Saturation field of competing exchange on the J₁–J₂ hyperoctagon lattice, J = (−1, 0.8)

Spins 1/2 sit on the infinite J₁–J₂ hyperoctagon lattice. Its 3D cell has four sites (A1 to A4), and A2(0,1,0) is A2 shifted by (0,1,0) cells. Each cell's 18 bonds form two symmetry classes:
class 1, J₁ = −1: A1–A2(0,1,0), A1–A3(0,0,−1), A1–A4, A2–A3(1,0,0), A2–A4, A3–A4 (first neighbours, making a connected net)
class 2, J₂ = 0.8: A1–A2, A1–A2(−1,0,−1), A1–A3, A1–A3(1,1,0), A1–A4(0,1,0), A1–A4(0,0,−1), A2–A3, A2–A3(0,−1,−1), A2–A4(1,0,0), A2–A4(0,−1,0), A3–A4(−1,0,0), A3–A4(0,0,1) (second neighbours, making separate nets)
H = Σ J Sᵢ·Sⱼ − h Σ Sᶻᵢ counts each bond once, with ħ = 1. Bound h*, the least h at which the fully polarized state is a ground state.

Bounds, including the single magnon's threshold, are rounded outwards (lower ones down, upper ones up), and a tiny safety margin can shift even round values. Gaps and percentages come from the printed bounds, but the figure after “at least” is the exact difference, rounded down.

Let p₁, p₂ average the singlet projector Π = 1/4 − S·S by class, and n average ν = 1/2 − Sᶻ. A cell's energy exceeds the polarized state's by 6p₁ − 9.6 p₂ + 4hn. Since 0 ≤ Πᵢⱼ ≤ νᵢ + νⱼ, and the antiferromagnetic couplings sum to 4.8 at A1, h* ≤ 4.8.

Give a magnon, or one flipped spin, the amplitudes u = 1, 0, −1, 0 on A1, A2, A3, A4, changing sign with each step along the third axis. A bond's Π is then (Δu)²/2, and by class Σ(Δu)² is 4 × 1² = 4 and 8 × 1² + 2 × 2² = 16. So h* ≥ (−4 + 0.8 × 16)/(2 × 2) = 11/5 = 2.2.

Each of these optimized states lies below the polarized one for h under its entry, by interval arithmetic.
state | h* ≥
one magnon, with Bloch phases (45°, 135°, −90°) per cell | 2.256
two magnons over 3000 nearby relative positions, with Bloch phases (180°, 180°, 180°) per cell | 2.323
twelve unentangled spins, repeated by (1,1,−1) (1,0,1) (0,1,1), with n = 0.05 | 2.136
one 16-site and one 8-site cluster, repeated by (2,1,0) (1,1,2) (1,−1,0), with n = 0.07 | 2.137
one 16-site and one 8-site cluster joined by five 4-site and one 3-site gate, repeated by (2,1,0) (1,1,2) (1,−1,0), with n = 0.10 | 2.151
A search for compact bound states of three or four magnons found none that beats one magnon.

Spread the coefficients of 6p₁ − 9.6 p₂ + 4hn over a cluster to make an operator W, perhaps with added terms whose weights cancel over equivalent places. If W ≥ 0, then summing its symmetry copies shows that no state lies below the polarized one, so h* ≤ h. Here are six of 50 clusters tried with tuned weights, each the best trade-off of bound and simplicity in its size range, except V, picked as a weaker contrast:
I, A1 with three of its nine neighbours: A1, A4, A2(0,1,0), A3(0,0,−1)
II, A1 with six of its nine neighbours: A1, A4, A3(0,0,−1), A2, A2(−1,0,−1), A3, A4(0,0,−1)
III, A1 with seven of its nine neighbours: A1, A2(0,1,0), A4, A3(0,0,−1), A2, A2(−1,0,−1), A3, A4(0,0,−1)
IV, a triangle with nine of its 15 neighbours: A1, A2, A4, A3, A3(1,0,0), A3(0,0,−1), A1(0,−1,0), A2(0,1,0), A1(0,0,1), A2(−1,0,0), A4(1,0,0), A4(0,0,−1)
V, A1 with three of its nine neighbours and eight further sites: A1, A4, A2(0,1,0), A3(0,0,−1), A2(−1,0,0), A2(0,0,−1), A3(1,0,0), A3(0,1,0), A4(1,1,0), A4(−1,0,−1), A1(1,0,0), A1(−1,0,0)
VI, a class-1 bond with its twelve neighbours: A1, A2(0,1,0), A4, A3(0,0,−1), A4(0,1,0), A3(1,1,0), A3, A3(0,1,0), A4(0,0,−1), A4(1,1,0), A2, A1(0,1,0), A2(−1,0,−1), A1(1,1,1)
The table has the best h at which a search by Newton's method certified each, to 0.001, with the number of free weights in brackets.
cluster | sites | equal weights | tuned weights | added pair terms | added three-site terms | gap relative to 2.323 | seconds
I | 4 | 3.801 | 2.653 (1) | none free | none free | 14% | 0.4
II | 7 | 4.478 | 2.612 (8) | 2.605 (18) | 2.589 (40) | 11% | 2
III | 8 | 3.449 | 2.599 (11) | 2.589 (29) | 2.552 (86) | 9.9% | 4
IV | 12 | 5.090 | 2.542 (18) | 2.538 (68) | not run | 9.3% | 22
V | 12 | 4.347 | 2.653 (5) | 2.653 (13) | not run | 14% | 25
VI | 14 | 4.987 | 2.534 (10) | 2.527 (40) | not run | 8.8% | 29

At h = 2.54, number the sites of VI from 1 to 14 and share out these weights evenly:
Π, class 1, total 6: 0.82 over 1–2; 3 over 1–3, 1–4, 2–5, 2–6; 1.09 over 3–7, 4–9, 5–8, 6–10; 1.09 over 3–11, 4–13, 5–12, 6–14
Π, class 2, total −9.6: −3.03 over 1–5, 1–6, 2–3, 2–4; −1.85 over 1–7, 1–9, 2–8, 2–10; −1.85 over 1–11, 1–13, 2–12, 2–14; −1.4 over 3–4, 5–6; −1.47 over 7–11, 8–12, 9–13, 10–14
ν, total 10.16: 3.63 over 1, 2; 2.79 over 3, 4, 5, 6; 1.87 over 7, 8, 9, 10; 1.87 over 11, 12, 13, 14
With 1 to 6 flipped spins, W's lowest levels are 0.0050, 0.0048, 0.0037, 0.0046, 0.014, 0.0075, and no other sector of flipped spins goes below the least of them. Interval Cholesky factorization proves W ≥ 0.0037 outside the polarized state, where it vanishes, so h* ≤ 2.54. The table's 2.534 comes from a separate certificate at that h, with the weights tuned to seven decimals.

The best upper bound is the table's entry for VI with added pair terms, whose certificate isn't printed. So 2.323 ≤ h* ≤ 2.527. Cluster VI closes 92% of the distance from 4.8 to 2.323. The softest single magnon found would put the threshold at 2.256, which the state of two magnons proves too low by at least 0.067.